He⁺ in a harmonic well and in an electric field of 0.03, m = 2: bounding the mean square of z from both sides by a moment bootstrap

An electron moves at distance r from a nucleus of charge 2 fixed at the origin. A harmonic trap centred on the origin has frequency 0.1 along z and 0 across. An electric field of 0.03 is parallel to z. E is the lowest level with angular momentum 2 about the z axis. In atomic units
  H = −∇²/2 + V, with V = −2/r + 3z/100 + z²/200.
Take it as known from a trial state that E ≤ −0.22196. The trial state's other means are not bounds, however. The task is to bound the mean square of z in the exact state, without a basis set.

The configurations are |z| ≤ r. The lowest state is unique and has no nodes beyond those that its symmetry forces, so it is χ times a function of r and z, where χ = (x + iy)². As ∇²χ = 0, ∇²(χf) = χΔf, where Δf = ∇²f + 2∇χ·∇f/χ. Then
  |∇r|² = 1, |∇z|² = 1, ∇r·∇z = z/r, Δr = 6/r, Δz = 0.
The quantity to bound is the mean of O = z². In the trial state, which comes from a large variational calculation, this mean is about 5.0 (computed).

Let ψ be the lowest state, ⟨X⟩ the mean of X with weight |ψ|², and g = ∇ ln(ψ/χ). For any function f, ⟨f(H − E)⟩ = 0, which after integrating by parts reads
  ⟨f|g|²/2 + f(V − E) − Δf/4⟩ = 0.
For any vector field Y, integrating by parts gives
  ⟨Y·g + div Y/2⟩ = 0,
where div includes the weight |χ|², so that div(h∇v) = ∇h·∇v + hΔv. Here Y and ∇f must stay bounded near the charges, have no jumps, and grow at most like a power, so that no boundary term is left. The bootstrap keeps a few of these identities, forgets that they come from a wave function, and allows any probability distribution of the configuration and of g that satisfies them. The bound is the most extreme mean of any allowed distribution. An identity that this distribution already satisfies can't improve it alone. One that it violates may not either, if other distributions tie with it. To prove a bound, add the identities with multipliers, so that f and Y become sums, and κ multiplies the virial theorem, ⟨|g|²/2 − V′/2⟩ = 0, where V′ is the derivative of V with respect to a dilation, which multiplies each term by its degree in length. Completing the square in g gives
  ⟨f(V − E) − κV′/2 − Δf/4 + div Y/2 − |Y|²/(2(f + κ))⟩ ≤ 0, provided that f ≥ 0 and f + κ ≥ 0.
As f ≥ 0, this stays true with E raised to −0.22196. Call the function in these brackets U. Then if O + U ≥ C everywhere, ⟨O⟩ ≥ C, and if O − U ≤ C everywhere, ⟨O⟩ ≤ C. “Proved” means that this was verified rigorously for all configurations by Bernstein subdivision. Proved bounds are rounded outwards. Limits are for ε → 0⁺, and a vanishing probability can still add to a mean that is large there. The distributions are rounded, so they meet even the kept identities only to within about 3% of their terms.

Each round scans a list of 26 simple identities for single additions, taking each f with its matching Y. It also looks for groups, by adding all the identities up to some degree and, if they gain, dropping the least useful in turn. It sets aside additions that gain too little, are numerically doubtful, or would bring more than 6 new identities or 14 in all. Of the rest it keeps the one with the largest estimate of ln(old gap/new gap)/(n + 1), even if another has a better bound. Here n is the number of identities added, and the gap is to the trial state's mean of O. Any other additions shown are picked afterwards, and only if their bounds are worse and don't nearly tie. The tests on the distributions also come afterwards, and play no part in the choice.

First the lower bound. Start with (1) and (2):
  (1) f = 1: ⟨|g|²⟩/2 − 2⟨1/r⟩ + 3⟨z⟩/100 + ⟨z²⟩/200 − E = 0.
  (2) Y = ∇r: ⟨∇r·g⟩ + 3⟨1/r⟩ = 0.
These alone give nothing beyond the range of O itself (computed).

Round 1. Some of the candidate identities:
  (3) Y = ∇z: ⟨∇z·g⟩ = 0.
  (4) f = r: ⟨r|g|²⟩/2 − 3⟨1/r⟩/2 − 2 + 3⟨rz⟩/100 + ⟨rz²⟩/200 − E⟨r⟩ = 0.
  (5) Y = r∇r: ⟨r∇r·g⟩ + 7/2 = 0.
  (6) Y = z∇z: ⟨z∇z·g⟩ + 1/2 = 0.
  (7) The virial theorem, from ⟨[H, G]⟩ = 0 for the generator G of dilations: ⟨|g|²⟩/2 − ⟨1/r⟩ − 3⟨z⟩/200 − ⟨z²⟩/200 = 0.
Adding identities to those kept so far would give (computed):
  (3): no gain (meaning under about 1% of what is left to gain)
  (4) and (5): no gain
  (3), (4) and (6): ⟨O⟩ ≥ 1.4
  (7): no gain
Keep (3), (4) and (6). Leaving one of them out would give, for example (computed):
  (3) and (6) alone: ⟨O⟩ ≥ 1.1
  (3) and (4) alone: no gain
With f = 40 + 0.4r and Y = 30∇r + (3 + 4z)∇z, ⟨O⟩ ≥ 1.2 is proved.

Round 2. Some of the candidate identities:
  (8) f = z: ⟨z|g|²⟩/2 − 2⟨z/r⟩ + 3⟨z²⟩/100 + ⟨z³⟩/200 − E⟨z⟩ = 0.
  (9) Y = z∇r: ⟨z∇r·g⟩ + 7⟨z/r⟩/2 = 0.
  (10) Y = r∇z: ⟨r∇z·g⟩ + ⟨z/r⟩/2 = 0.
  (11) Y = rz∇z: ⟨rz∇z·g⟩ + ⟨r⟩/2 + ⟨z²/r⟩/2 = 0.
Adding identities to those kept so far would give (computed):
  (8) and (9): ⟨O⟩ ≥ 1.5
  (9): ⟨O⟩ ≥ 1.5
  (7): ⟨O⟩ ≥ 1.6
  (5), (7), (10) and (11): ⟨O⟩ ≥ 4.1
  (10): ⟨O⟩ ≥ 1.4
Keep (5), (7), (10) and (11). Leaving one of them out would give, for example (computed):
  (5), (10) and (11) alone: ⟨O⟩ ≥ 3.1
  (5), (7) and (10) alone: ⟨O⟩ ≥ 1.7
With f = 121 + 31.6r, Y = (123 + 21r)∇r + (−1.7 + 9.8r + 0.3z + 3rz)∇z and κ = 70, ⟨O⟩ ≥ 4.03 is proved.

Round 3. Some of the candidate identities:
  (12) f = r²: ⟨r²|g|²⟩/2 − 7/2 − 2⟨r⟩ + 3⟨r²z⟩/100 + ⟨r²z²⟩/200 − E⟨r²⟩ = 0.
  (13) Y = r²∇r: ⟨r²∇r·g⟩ + 4⟨r⟩ = 0.
Adding identities to those kept so far would give (computed):
  (8), (9), (12) and (13): ⟨O⟩ ≥ 4.61
  (12) and (13): ⟨O⟩ ≥ 4.34
  (8) and (9): ⟨O⟩ ≥ 4.27
Keep (8), (9), (12) and (13). Leaving one of them out would give, for example (computed):
  (8), (12) and (13) alone: ⟨O⟩ ≥ 4.34
  (8), (9) and (12) alone: ⟨O⟩ ≥ 4.48
With f = 629.9 + 57.3r + 9z + 0.841r², Y = (489.7 + 40r + 13z + 0.5r²)∇r + (53.46 + 24.3r + 1.5z + 7.5rz)∇z and κ = 120, ⟨O⟩ ≥ 4.59 is proved.

Round 4. Some of the candidate identities:
  (14) Y = z³∇r: ⟨z³∇r·g⟩ + 9⟨z³/r⟩/2 = 0.
  (15) Y = rz∇r: ⟨rz∇r·g⟩ + 4⟨z⟩ = 0.
  (16) f = r²z: ⟨r²z|g|²⟩/2 − 9⟨z⟩/2 − 2⟨rz⟩ + 3⟨r²z²⟩/100 + ⟨r²z³⟩/200 − E⟨r²z⟩ = 0.
  (17) Y = r²z∇r: ⟨r²z∇r·g⟩ + 9⟨rz⟩/2 = 0.
Adding identities to those kept so far would give (computed):
  (14): ⟨O⟩ ≥ 4.70
  (15): ⟨O⟩ ≥ 4.63
  (16) and (17): ⟨O⟩ ≥ 4.67
Keep (14). With f = 738.43 + 62.1r + 13.3z + 0.841r², Y = (567.5 + 44r + 20z + 0.5r² + 0.03z³)∇r + (77.84 + 24.6r + z + 8.5rz)∇z and κ = 130, ⟨O⟩ ≥ 4.68 is proved.

Now the upper bound. Start with (1) and (2).
With f = 450 and Y = 300∇r, ⟨O⟩ ≤ 37 is proved.
The allowed distribution with the largest ⟨O⟩ is about this one (computed), which no wave function has:
  probability 1 at r = 6, z = −6 (along −z), with g = −0.667∇r
  probability 0.056ε at r = ε, z = 0 (at the origin, at 90° to +z), with g = −0.667∇r

Round 1. Some of the candidate identities, tested on this distribution with E = −0.22196:
  (18) f = z²: ⟨z²|g|²⟩/2 − 1/2 − 2⟨z²/r⟩ + 3⟨z³⟩/100 + ⟨z⁴⟩/200 − E⟨z²⟩ = 0.
    Here the left side is 8.0 − 0.5 − 12.0 − 6.5 + 6.5 + 8.0 ≈ 3.5.
  (7) as above.
    Here the left side is 0.222 − 0.223 + 0.090 − 0.180 ≈ −0.091.
  (3) as above.
    Here the left side is 0.667.
  (19) Y = z²∇r: ⟨z²∇r·g⟩ + 4⟨z²/r⟩ = 0.
    Here the left side is −24.0 + 24.0 ≈ 0.0.
Adding identities to those kept so far would give (computed):
  (7): ⟨O⟩ ≤ 30
  (3): no gain
  (18) and (19): ⟨O⟩ ≤ 10
Keep (18) and (19). Leaving one of them out would give, for example (computed):
  (18) alone: ⟨O⟩ ≤ 33
With f = 18z² and Y = 9z²∇r, ⟨O⟩ ≤ 9.7 is proved.

Round 2. Adding identities to those kept so far would give (computed):
  (6): ⟨O⟩ ≤ 9.6
  (3), (4), (6) and (9): ⟨O⟩ ≤ 7.0
  (3): ⟨O⟩ ≤ 9.3
  (12) and (13): no gain
  (7): no gain
Keep (3), (4), (6) and (9). Leaving one of them out would give, for example (computed):
  (3), (4) and (9) alone: ⟨O⟩ ≤ 8.1
  (3), (6) and (9) alone: ⟨O⟩ ≤ 7.5
With f = 352 + r + 7.7z² and Y = (237 + 15z + 6.4z²)∇r + (72 + 10z)∇z, ⟨O⟩ ≤ 7.02 is proved.

Round 3. Some of the candidate identities:
  (20) Y = z²∇z: ⟨z²∇z·g⟩ + ⟨z⟩ = 0.
Adding identities to those kept so far would give (computed):
  (8): ⟨O⟩ ≤ 6.76
  (7): ⟨O⟩ ≤ 6.80
  (10): ⟨O⟩ ≤ 6.80
  (20): ⟨O⟩ ≤ 5.88
Keep (20). With f = 741.9 + 0.1r + 5.03z² and Y = (495 + 26.4z + 6.9z²)∇r + (137 + 19z − 1.4z²)∇z, ⟨O⟩ ≤ 5.92 is proved.
One more round was tried, but did not end in a better proved bound.

Together, 4.68 ≤ ⟨O⟩ ≤ 5.92.